The saturation field of the Kondo lattice model on the two-leg ladder

Spin-½ electrons move on an infinite one-dimensional lattice with sites A and B in each cell. Each site i also has a localized spin ½, labelled i′. Each cell's bonds, with the far end's cell offset in brackets, are of two types:
  α (legs): A–A(1), B–B(1), with t = 1
  β (rungs): A–B, with t = 0.7
Each site has three bonds.

  H = −Σ_bonds t T_ij + Σ_sites J_K S_i·S_i′,

with T_ij = Σ_σ (c†_iσ c_jσ + h.c.), n_i = n_i↑ + n_i↓ and S_i the spin at i. Here J_K = 1. There is n = 1 electron per site. A field adds −ω times the total Sᶻ. What is the least ω = ω_c at which the state with all spins up is a ground state?

Bounds are rounded outwards (lower ones down, upper ones up), and Lanczos's values of Δ up. Percentages come from the printed bounds.

A lower bound on ω_c. The polarized state cannot hop, and is an eigenstate of H with energy 0.25 per site. If one flipped spin changes H by Δ, a dilute gas of them wins for ω < −Δ. Apply S⁻_A − S⁻_B, summed over the cells R with phase exp(ikR) at k = π. Lanczos's recursion from this state has the diagonal elements −0.5, −0.5, −0.5, −0.5, −0.5 and squared couplings 10.21, 9472/1021, ≈8.6288, ≈5.5384. Numbers marked ≈ are rounded from exact fractions, which the later steps use. Two vectors give Δ = −0.5 − √(0 + 10.21) ≤ −3.6953, and further ones −4.9144, −5.4521 and −5.6148.
A larger basis has every configuration, up to translation, that H reaches in a few steps from a flip within one site. With 98 of them, the lowest Δ is about −1.987 at k = 0, −2.931 at π/6, −3.887 at π/3, −4.708 at π/2, −5.338 at 2π/3, −5.734 at 5π/6 and −5.869 at π. At k = π the proved bounds are:
steps | configurations | ω_c is at least
1 | 10 | 3.6953
2 | 18 | 4.9997
3 | 26 | 5.4521
4 | 34 | 5.6360
6 | 50 | 5.7781
9 | 74 | 5.8449
12 | 98 | 5.8690
The flip can also fall apart. A hole at k = π changes H by at most −2.9500, and a distant down electron at k = 0 by at most −2.9500, so ω_c ≥ 5.9, which is better.

An upper bound. Spread the terms of one cell of H − ωSᶻ over equivalent places in a cluster operator h, or in several (I, II, …). The whole is then a positive sum of symmetric copies of these, so if all spins up is lowest in each, it is an exact ground state. The table has the least ω for which this was proved, with each type of term's total shared equally and with the shares optimized. In equal sharing, each of several clusters counts once for every symmetric copy that it has per cell. All sites are equivalent. Sites are named by position, so B1 is site B of cell 1.
row | sites | bonds | equal weights | optimized | excess over 5.9 | seconds
(a) | A0 A1; A0 B0 | 1α; 1β | 6.521 | 5.924 | 0.41% | 0.2
(b) | A0 B0 A1 | 1α 1β | 6.875 | 5.916 | 0.27% | 0.1
(c) | A0 B0 A1 B1 | 2α 2β | 5.912 | 5.912 | 0.20% | 0.5
(d) | A0 A1 B1 A2 | 2α 1β | 6.826 | 5.912 | 0.20% | 0.4

Row (a), with sites numbered from 1 as listed, has bonds α 12 in I and β 12 in II. At ω = 5.93, take
  h on I = −2 T_12 + 1.324(S_1·S_1′ + S_2·S_2′)/2 − 8.702(Sᶻ_1 + Sᶻ_2)/2 − 7.845(Sᶻ_1′ + Sᶻ_2′)/2.
  h on II = −0.7 T_12 + 0.676(S_1·S_1′ + S_2·S_2′)/2 − 3.158(Sᶻ_1 + Sᶻ_2)/2 − 4.015(Sᶻ_1′ + Sᶻ_2′)/2.
All spins up has −7.9425 and −3.4175. With Sᶻ lower by ½, 1, 3/2, … the lowest levels exceed that by about 0.01, 0.005, 3.61, 3.89, 7.43, 7.85, 12.21, 16.55 on I; 0.005, 0.002, 1.38, 1.97, 3.46, 4.01, 5.60, 7.17 on II. So ω_c ≤ 5.93. The table's 5.924 has a separate certificate, not shown, with less rounded coefficients.

Result: 5.9 ≤ ω_c ≤ 5.912. So no larger complex can lie more than 0.012 per flip below the best of the trial states. The upper bound comes from row (c), by a separate certificate that is not shown.